The spinless Salpeter equation for two quarks of mass 0.5 GeV in the smeared Cornell potential

In the continuum in three dimensions (ħ = c = 1, r in GeV⁻¹), H = 2√(p² + 0.25) + V(r), with V = −0.6 erf(0.5r)/r + 0.18r. Bound the lowest level E for ℓ = 0, 1 and 3. Gaps are relative to the kinetic energy, without the rest mass.

Bounds are rounded outwards (lower ones down, upper ones up). Gaps and other percentages come from the printed numbers.

Two local substitutes for the root give lower bounds. One is Herbst's inequality, which in the sector ℓ is |p| ≥ C/r with C = 2Γ(ℓ/2 + 1)²/Γ(ℓ/2 + ½)². It's applied after √(p² + 0.25) ≥ s|p| + 0.5√(1 − s²) for any s in [0, 1]. The other uses that the square root is operator monotone: for any φ(r), 0.25 + p² ≥ M = 0.25 + φ′ + (2ℓ + 2)φ/r − φ², so H ≥ V + 2√M if M ≥ 0. From above, the root lies below each tangent (0.25 + p² + μ²)/(2μ), which gives a Schrödinger operator, and Ritz's method can take it exactly in momentum space. All bounds are proved in interval arithmetic. Brackets show the gap to the best bound on the other side.

For ℓ = 0, where the kinetic energy is about 0.378 (uncertified):
- With C = 2/π and s = 0.59, V + 1.18C/r ≥ 0.4754, with its minimum at r ≈ 1.8, and the mass adds about 0.8074, so E ≥ 1.282 (101%).
- φ = 0.26r e^(−0.2r) gives M = 0.25 + 0.78e^(−0.2r) − 0.052r e^(−0.2r) − 0.0676r²e^(−0.4r) and E ≥ 1.625 (10%), tightest at r ≈ 2.8.
- φ = 0.21r e^(−0.2r) + 0.363r/√(100 + r²) gives M = 0.25 + 0.63e^(−0.2r) − 0.042r e^(−0.2r) + 1.089/√(100 + r²) − 0.0441r²e^(−0.4r) − 0.15246r²e^(−0.2r)/√(100 + r²) − 0.131769r²/(100 + r²) − 0.363r²/(100 + r²)^(3/2) and E ≥ 1.650 (3.5%), tightest at r ≈ 0 and 3.7.
- The best φ solves a Klein–Gordon problem: a validated node count shows 0.25 + p² ≥ max(1.6552 − V, 0)²/4, so E ≥ 1.6552 (2.1%).
- The nonrelativistic tangent μ = 0.5 adds 1 to the level of p²/0.5 + V, at most 0.74910, so E ≤ 1.7491 (25%).
- The tangent μ = 0.69 adds about 1.05232 to the level of p²/0.69 + V, at most 0.63930, so E ≤ 1.6917 (9.7%).
- The radial function e^(−0.53r) has ⟨V⟩ ≈ 0.29238 and ⟨p²⟩ = 0.2809, so Jensen's inequality would put its kinetic term below 1.45726. Its momentum density, ∝ p²/(p² + 0.2809)⁴, gives about 1.39350, so E ≤ 1.6859 (8.1%).
- Polynomials of 4, 6 and 8 terms times e^(−r) give E ≤ 1.663276, 1.663275 and 1.663275 (1.7 s).
So 1.6552 ≤ E ≤ 1.663275, a gap of 2.1%. The last Ritz step gained under 0.1% of that.

For ℓ = 1, where the kinetic energy is about 0.528 (uncertified):
- With C = π/2 and s = 0.72, V + 1.44C/r ≥ 1.0995, with its minimum at r ≈ 3.1, and the mass adds about 0.6940, so E ≥ 1.793 (54%).
- φ = 0.28r e^(−0.2r) gives M = 0.25 + 1.4e^(−0.2r) − 0.056r e^(−0.2r) − 0.0784r²e^(−0.4r) and E ≥ 2.020 (11%), tightest at r ≈ 4.0.
- φ = 0.11r e^(−0.2r) + 0.1286r e^(−0.1r) gives M = 0.25 + 0.643e^(−0.1r) − 0.01286r e^(−0.1r) + 0.55e^(−0.2r) − 0.022r e^(−0.2r) − 0.01653796r²e^(−0.2r) − 0.028292r²e^(−0.3r) − 0.0121r²e^(−0.4r) and E ≥ 2.063 (3.2%), tightest at r ≈ 0 and 4.9.
- The best φ gives E ≥ 2.0740 (1.1%).
- The nonrelativistic tangent μ = 0.5 adds 1 to the level of p²/0.5 + V, at most 1.21414, so E ≤ 2.2142 (27%).
- The tangent μ = 0.76 adds about 1.08895 to the level of p²/0.76 + V, at most 1.02009, so E ≤ 2.1091 (6.6%).
- The radial function r e^(−0.62r) has ⟨V⟩ ≈ 0.55924 and ⟨p²⟩ = 0.3844, so Jensen's inequality would put its kinetic term below 1.59299. Its momentum density, ∝ p⁴/(p² + 0.3844)⁶, gives about 1.53768, so E ≤ 2.0970 (4.4%).
- Polynomials of 4, 6 and 8 terms times r e^(−1.2r) give E ≤ 2.080179, 2.079947 and 2.079946 (1.7 s).
So 2.0740 ≤ E ≤ 2.079946, a gap of 1.1%. The last Ritz step gained under 0.1% of that.

For ℓ = 3, where the kinetic energy is about 0.758 (uncertified):
- With C = 9π/8 and s = 0.81, V + 1.62C/r ≥ 1.921, with its minimum at r ≈ 5.3, and the mass adds about 0.5864, so E ≥ 2.507 (27%).
- φ = 0.224r e^(−0.1r) gives M = 0.25 + 2.016e^(−0.1r) − 0.0224r e^(−0.1r) − 0.050176r²e^(−0.2r) and E ≥ 2.671 (5.5%), tightest at r ≈ 0 and 8.1.
- φ = 0.21r e^(−0.1r) + 2r e^(−2r) gives M = 0.25 + 1.89e^(−0.1r) − 0.021r e^(−0.1r) − 0.0441r²e^(−0.2r) + 18e^(−2r) − 4r e^(−2r) − 0.84r²e^(−2.1r) − 4r²e^(−4r) and E ≥ 2.699 (1.8%), tightest at r ≈ 6.4.
- The best φ gives E ≥ 2.7090 (0.48%).
- The nonrelativistic tangent μ = 0.5 adds 1 to the level of p²/0.5 + V, at most 1.94221, so E ≤ 2.9423 (31%).
- The tangent μ = 0.88 adds about 1.16409 to the level of p²/0.88 + V, at most 1.57558, so E ≤ 2.7397 (4.1%).
- The radial function r³ e^(−0.76r) has ⟨V⟩ ≈ 0.95310 and ⟨p²⟩ = 0.5776, so Jensen's inequality would put its kinetic term below 1.81946. Its momentum density, ∝ p⁸/(p² + 0.5776)¹⁰, gives about 1.77218, so E ≤ 2.7253 (2.2%).
- Polynomials of 4, 6 and 8 terms times r³ e^(−1.2r) give E ≤ 2.712614, 2.712609 and 2.712608 (2.1 s).
So 2.7090 ≤ E ≤ 2.712608, a gap of 0.48%. The last Ritz step gained under 0.1% of that.

The step from ℓ = 0 to ℓ = 1 is therefore between 0.410 and 0.425 GeV.